Bounds on the lowest ²Σ⁺ and ⁴Σ⁺ levels of He₅H⁸⁺ (line, R = 1.25 bohr)

Three electrons move in the continuum around fixed nuclei: He(1), He(2), He(3), He(4), H and He(5) lie on a line in that order, with spacing R, where R = 1.25. In atomic units Ĥ = h₁ + h₂ + h₃ + 1/r₁₂ + 1/r₁₃ + 1/r₂₃, with h = −∇²/2 − 2/r_He(1) − 2/r_He(2) − 2/r_He(3) − 2/r_He(4) − 1/r_H − 2/r_He(5). Energies omit the nuclear repulsion, 2·2/1.25 + 3·4/1.25 + 2/2.5 + 3·4/2.5 + 2/3.75 + 2·4/3.75 + 2/5 + 4/5 + 4/6.25 ≈ 22.907. The point group is C∞v, of whose rotations about the z axis only multiples of 45° are used to sort the states. In each of the sectors ²Σ⁺ (totally symmetric) and ⁴Σ⁺, the levels are E₀ ≤ E₁ ≤ …, with each multiplet counted once. Enclose E₀.

Bounds are rounded outwards (lower ones and ρ down, upper ones up). Percentage gaps come from the printed numbers.

The simplest bound unites the centres. With the hydrogen-like g_A = −∇²/2 − 11/r_A, h = (2/11)g_He(1) + (2/11)g_He(2) + (2/11)g_He(3) + (2/11)g_He(4) + (1/11)g_H + (2/11)g_He(5), so dropping the repulsion and filling each g's shells gives at least −136.125 for doublets (1s² 2s) and −90.75 for quartets (1s 2s 2p). The states of h below −3 are counted by the eigenvalues above 1 of its Birman–Schwinger kernel. Expanding that in 2310 Sturmians, with a bound on the rest, shows that eigenvalue number 17 is at most 0.991, so there are only 16: 8×σ + 3×π + δ. Gaussian orbitals |i⟩ approximate those, and 3×σ + 2×π more allow for correlation. Bounds on their residuals prove h ≥ Σ eᵢ|i⟩⟨i| − 3(1 − P), where P projects on all 23. These are the main ones used below, with their radius about the centre of charge, their mean inverse distance from each kind of centre (which shows where they sit) and their e:

orbital | √⟨r²⟩ | ⟨1/r_He(1)⟩ | ⟨1/r_He(2)⟩ | ⟨1/r_He(3)⟩ | ⟨1/r_He(4)⟩ | ⟨1/r_H⟩ | ⟨1/r_He(5)⟩ | e
1σ | 1.17 | 0.48 | 1.08 | 1.67 | 0.94 | 0.42 | 0.27 | −7.189
2σ | 1.67 | 0.68 | 1.31 | 0.79 | 1.19 | 0.50 | 0.29 | −6.521
3σ | 1.83 | 0.77 | 0.80 | 1.13 | 1.08 | 0.62 | 0.34 | −5.811
4σ | 2.88 | 0.50 | 0.38 | 0.39 | 0.54 | 0.97 | 1.35 | −5.102
5σ | 2.7 | 1.33 | 0.98 | 0.70 | 0.51 | 0.40 | 0.54 | −4.835
1π | 1.6 | 0.40 | 0.65 | 0.83 | 0.64 | 0.40 | 0.27 | −4.393
1δ | 2.2 | 0.34 | 0.46 | 0.55 | 0.48 | 0.36 | 0.26 | −3.090

Without repulsion a configuration has its bare energy, the sum of its e. Bazley's projection restores part of the repulsion: by Cauchy–Schwarz, 1/r₁₂ is at least the operator that is (Q r₁₂ Q)⁻¹ on a set Q of orbital pairs and 0 elsewhere. One use of it is to split Ĥ into pairs, as half the sum of hᵢ + hⱼ + 2/rᵢⱼ. Each term is then above −12.697 (³Σ⁺) as a triplet and −12.831 (¹Σ⁺) as a singlet. That gives (3/4)(−12.697 − 12.831) ≥ −19.146 for doublets, which have on average 3/2 pairs of each kind, and (3/2)(−12.697) ≥ −19.046 for quartets, whose three pairs are all triplets. With the three projected repulsions kept together, a state with an electron outside P is only known to lie above the other two electrons' bound plus that electron's −3. That is a ceiling on the bounds, at −13.503 − 3 = −16.503 for doublets and −13.181 − 3 = −16.181 for quartets. With all pairs in Q, the sectors with the lowest bounds are:

sector | lowest configuration | bare | configurations | E₀ ≥
²Σ⁺ | (1σ)² 2σ | −7.189 − 7.189 − 6.521 = −20.899 | 751 | −18.789
²Π | (1σ)² 1π | −7.189 − 7.189 − 4.393 = −18.771 | 850 | −16.711
²Δ | (1σ)² 1δ | −7.189 − 7.189 − 3.090 = −17.468 | 447 | ceiling
⁴Σ⁺ | 1σ 2σ 3σ | −7.189 − 6.521 − 5.811 = −19.521 | 285 | −17.972
⁴Π | 1σ 2σ 1π | −7.189 − 6.521 − 4.393 = −18.103 | 385 | −16.453
⁴Δ | 1σ 2σ 1δ | −7.189 − 6.521 − 3.090 = −16.800 | 190 | ceiling

The next bare energies in ²Σ⁺ are 1σ (2σ)² at −20.231, (1σ)² 3σ at −20.189 and 1σ 2σ 3σ at −19.521. The next bare energies in ⁴Σ⁺ are 1σ 2σ 4σ at −18.812, 1σ 2σ 5σ at −18.545 and 1σ 3σ 4σ at −18.102. With Q limited to pairs of the lowest orbitals (59 s in all), the ceiling and the first two levels' bounds are:

orbitals | ²Σ⁺ ceiling | E₀ ≥ | E₁ ≥ | ⁴Σ⁺ ceiling | E₀ ≥ | E₁ ≥
2 | −16.574 | −19.386 | −19.038 | −16.226 | −19.038 | −18.329
3 | −16.546 | −18.890 | −18.649 | −16.200 | −18.303 | −18.063
4 | −16.544 | −18.879 | −18.442 | −16.196 | −18.040 | −18.032
7 | −16.534 | −18.852 | −18.410 | −16.190 | −18.009 | −17.617
11 | −16.522 | −18.827 | −18.388 | −16.186 | −17.994 | −17.599
16 | −16.521 | −18.822 | −18.382 | −16.186 | −17.991 | −17.598
19 | −16.514 | −18.805 | −18.366 | −16.182 | −17.974 | −17.589
23 | −16.503 | −18.789 | −18.356 | −16.181 | −17.972 | −17.587

For a normalized ψ of K symmetrized correlated Gaussians, λ = ⟨Ĥ⟩ is an upper bound and r = (Ĥ − λ)ψ is the residual. If λ < ρ ≤ E₁, then (Ĥ − E₀)(Ĥ − ρ) ≥ 0, which gives Temple's E₀ ≥ λ − ‖r‖²/(ρ − λ). Even with half its kinetic energy, h is certified to stay above −11.7. So with T the electrons' kinetic energy and any s > 0, Ĥ + c ≥ (T + s)/2 for c = 35.1 + s/2. Dividing the product by Ĥ + c discounts the residual's short wavelengths, and gives the weighted bound E₀ ≥ λ − μ(ρ + c)/(ρ − λ) for a certified μ ≥ 2⟨r|(T + s)⁻¹|r⟩. Both norms are rounded up far enough to cover the rounding of λ.

²Σ⁺ has ρ = −18.356, s = 5 and c = 37.6:

K | λ | ‖r‖² | μ | Temple's bound | weighted bound | seconds
4 | −18.058 | 15.5 | 0.512 | no bound | no bound | 0.2
8 | −18.286 | 13.5 | 0.387 | no bound | no bound | 0.5
16 | −18.454 | 11.8 | 0.277 | −138.9 | −72.848 | 1.2
32 | −18.579 | 9.87 | 0.164 | −62.9 | −32.732 | 3.4
64 | −18.649 | 7.11 | 0.0708 | −43.0 | −23.300 | 12
128 | −18.677 | 4.84 | 0.0292 | −33.8 | −20.428 | 42
256 | −18.688 | 2.84 | 0.00994 | −27.25 | −19.265 | 160

In the last row ρ − λ = 0.332, so the weighted bound subtracts 0.00994·19.244/0.332 ≤ 0.577.

⁴Σ⁺ has ρ = −17.587, s = 5 and c = 37.6:

K | λ | ‖r‖² | μ | Temple's bound | weighted bound | seconds
4 | −17.384 | 16.2 | 0.489 | no bound | no bound | 0.2
8 | −17.625 | 13.6 | 0.326 | −375.6 | −189.316 | 0.5
16 | −17.761 | 11.0 | 0.187 | −81.0 | −39.270 | 1.2
32 | −17.849 | 8.51 | 0.100 | −50.4 | −25.488 | 3.1
64 | −17.897 | 6.39 | 0.0516 | −38.6 | −21.229 | 11
128 | −17.917 | 3.90 | 0.0189 | −29.8 | −19.064 | 38
256 | −17.924 | 2.24 | 0.00525 | −24.58 | −18.236 | 160

In the last row ρ − λ = 0.337, so the weighted bound subtracts 0.00525·20.013/0.337 ≤ 0.312.

Here are the lower bounds together. In brackets is each one's gap to the best upper bound, relative to the ionization energy (the ion's ground energy, from a separate trial function, less this level's upper bound: −13.459 + 18.688 = 5.229 for ²Σ⁺) and the mean electron repulsion (1.467 for ⁴Σ⁺).

method | ²Σ⁺ | ⁴Σ⁺
united centres | −136.125 (2246%) | −90.75 (4964%)
bare | −20.899 (42%) | −19.521 (109%)
pairs | −19.146 (8.8%) | −19.046 (76%)
Bazley, 23 orbitals | −18.789 (1.9%) | −17.972 (3.3%)
Temple | −27.25 (164%) | −24.58 (454%)
weighted | −19.265 (11%) | −18.236 (21%)
E₀ ∈ | [−18.789, −18.688] | [−17.972, −17.924]

⁴Σ⁺ − ²Σ⁺ is in [0.716, 0.865], and the first row whose bound on ⁴Σ⁺ proves that order is "Bazley, 23 orbitals". Adding at least 22.906 for the centres puts ²Σ⁺ above 4.117, at least 10.117 above separated ground-state He⁺ + He⁺ + He⁺ + He²⁺ + He²⁺ + H⁺ (−2 − 2 − 2 = −6). Adding at least 22.906 for the centres puts ⁴Σ⁺ above 4.934, at least 10.934 above separated ground-state He⁺ + He⁺ + He⁺ + He²⁺ + He²⁺ + H⁺. The lowest doublet is ²Σ⁺, as the same methods give ²Π ≥ −16.711 and at least −16.503 in every other sector. The lowest quartet is ⁴Σ⁺, as the same methods give ⁴Π ≥ −16.453 and at least −16.181 in every other sector. The last trial functions have these means, which are not bounds (Σ runs over the electrons or their pairs, and equivalent centres are averaged):

state | kinetic energy | r₁₂ | Σ1/rᵢⱼ | Σ1/r_He(1) | Σ1/r_He(2) | Σ1/r_He(3) | Σ1/r_He(4) | Σ1/r_H | Σ1/r_He(5)
²Σ⁺ | 5.999 | 2.02 | 1.964 | 1.823 | 3.266 | 3.527 | 3.114 | 1.457 | 0.868
⁴Σ⁺ | 6.825 | 2.53 | 1.467 | 2.050 | 2.929 | 3.259 | 2.926 | 1.692 | 1.098